How densely can fermions fill a Landau level with some angular momenta forbidden?

Fermions with two flavours occupy one Landau level of the infinite plane, with magnetic length 1, and m is a pair's relative angular momentum. We bound the greatest filling ν, in particles per flux quantum, at which (a) no pair has m = 0, 1 or 3; (b) no pair has m = 0, 1, 2 or 5; (c) no pair has m = 0, 1, 3, 4 or 5.

Ceilings on ν are rounded up, and ratios come from the printed numbers.

The guiding centres Rⱼ have a structure factor s = ⟨|Σⱼ exp(ik·Rⱼ)|²⟩/N ≥ 0, averaged over angles and without the mean density's peak. Write x = k² and [f] = ∫s f exp(−x/2) dx. A particle has on average aₘ = 2ν − 2(−1)ᵐ + [Lₘ] ≥ 0 partners of relative angular momentum m, with Laguerre's Lₘ(x). Swapping a pair's flavours gives −(−1)ᵐ, so the SU(2) generators' structure factor, also nonnegative, has moments [Lₘ]′ = 3 − (3/2)aₘ for even m and −3 + (1/2)aₘ for odd m. A nonnegative function has a nonnegative moment, and adding amplitudes until only ν is left caps ν. Interval arithmetic proves each inequality for all x ≥ 0.

(a) a₀ = a₁ = a₃ = 0. Halperin's state, with powers 5 (like) and 4 (unlike), reaches ν = 2/9.
W = 0.5485L₀ + 0.266L₁ + 0.123L₂ + 0.047L₃ + 0.0175L₄ = 1.002 − 0.723x + 0.369x²/2 − 0.117x³/6 + 0.0175x⁴/24 ≥ 0
Y = 0.149L₀ + 0.056L₁ + 0.082L₂ + 0.044L₃ + 0.013L₄ = 0.344 − 0.404x + 0.292x²/2 − 0.096x³/6 + 0.013x⁴/24 ≥ 0

x | 0.5 | 1 | 2 | 3.9 | 7 | 9.4 | 12.9
W | 0.684 | 0.445 | 0.150 | 0.001 | 0.044 | 0.005 | 0.710
Y | 0.177 | 0.071 | 0.001 | 0.165 | 0.483 | 0.387 | 0.081

So 0 ≤ [W] + [Y]′ + 0.002a₄ = 1.184 − 2.004ν, and ν ≤ 0.5909.

(b) a₀ = a₁ = a₂ = a₅ = 0. Halperin's state, with powers 7 (like) and 6 (unlike), reaches ν = 2/13.
W = 0.626L₀ + 0.25L₁ + 0.1255L₂ + 0.0005L₃ − 0.001L₄ − 0.001L₅ = 1 − 0.4935x + 0.111x²/2 + 0.0135x³/6 − 0.006x⁴/24 + 0.001x⁵/120 ≥ 0
Y = 0.002L₀ + 0.001L₂ − 0.001L₃ = 0.002 + 0.001x − 0.002x²/2 + 0.001x³/6 ≥ 0

x | 0.5 | 1 | 2 | 2.9 | 4 | 9.1 | 15
W | 0.767 | 0.564 | 0.249 | 0.075 | 0.003 | 1.606 | 7.351
Y | 0.002 | 0.002 | 0.001 | 0.001 | 0.001 | 0.054 | 0.355

So 0 ≤ [W] + [Y]′ + 0.001a₄ = 1.014 − 2ν, and ν ≤ 0.5070.

(c) a₀ = a₁ = a₃ = a₄ = a₅ = 0. Halperin's state, with powers 7 (like) and 6 (unlike), reaches ν = 2/13.
W = 0.38L₀ + 0.2385L₁ + 0.165L₂ + 0.102L₃ + 0.0655L₄ + 0.031L₅ + 0.017L₆ = 0.999 − 1.3935x + 1.429x²/2 − 1.014x³/6 + 0.4755x⁴/24 − 0.133x⁵/120 + 0.017x⁶/720 ≥ 0
Y = 0.226L₀ + 0.141L₁ + 0.11L₂ + 0.066L₃ + 0.051L₄ + 0.03L₅ + 0.014L₆ = 0.638 − 0.997x + 1.124x²/2 − 0.85x³/6 + 0.411x⁴/24 − 0.114x⁵/120 + 0.014x⁶/720 ≥ 0

x | 0.5 | 1 | 1.8 | 2.1 | 4 | 6.1 | 6.7 | 10
W | 0.461 | 0.170 | 0.008 | 0.001 | 0.075 | 0.013 | 0.004 | 0.417
Y | 0.263 | 0.078 | 0.001 | 0.007 | 0.066 | 0.002 | 0.020 | 0.896

So 0 ≤ [W] + [Y]′ + 0.004a₆ = 1.004 − 1.998ν, and ν ≤ 0.5026.

Optimized ceilings on ν follow, first from the pair constraints up to a given m, and last with one group of them left out.

Constraints | (a) | (b) | (c) | Time
m ≤ 3 | 0.6667 | – | – | 0.03 s
m ≤ 5 | 0.5890 | 0.5001 | 0.5890 | 0.04 s
m ≤ 7 | 0.5805 | 0.4971 | 0.4963 | 0.07 s
m ≤ 11 | 0.5333 | 0.4880 | 0.4554 | 0.1 s
m ≤ 15 | 0.5300 | 0.4877 | 0.4389 | 0.1 s
m ≤ 19 | 0.5296 | 0.4875 | 0.4359 | 0.2 s
m ≤ 18 without aₘ ≥ 0 | 0.5847 | 0.4988 | 0.4694 | –
m ≤ 19 without the flavour channel | 0.6922 | 0.4875 | 0.6922 | –

So the greatest filling lies (a) between 2/9 and 0.5296, a ratio of 2.38; (b) between 2/13 and 0.4875, a ratio of 3.17; (c) between 2/13 and 0.4359, a ratio of 2.83. With pair constraints alone, the relaxations' optima begin with these uncertified amplitudes, where 0 means under 0.0005:

m | 0 | 1 | 2 | 3 | 4 | 5 | 6 | 7 | 8 | 9
(a) aₘ | 0 | 0 | 2.70 | 0 | 0 | 5.44 | 0 | 0 | 0 | 0.27
(b) aₘ | 0 | 0 | 0 | 4.65 | 1.21 | 0 | 0 | 0 | 0 | 0
(c) aₘ | 0 | 0 | 2.43 | 0 | 0 | 0 | 0 | 5.84 | 0 | 1.57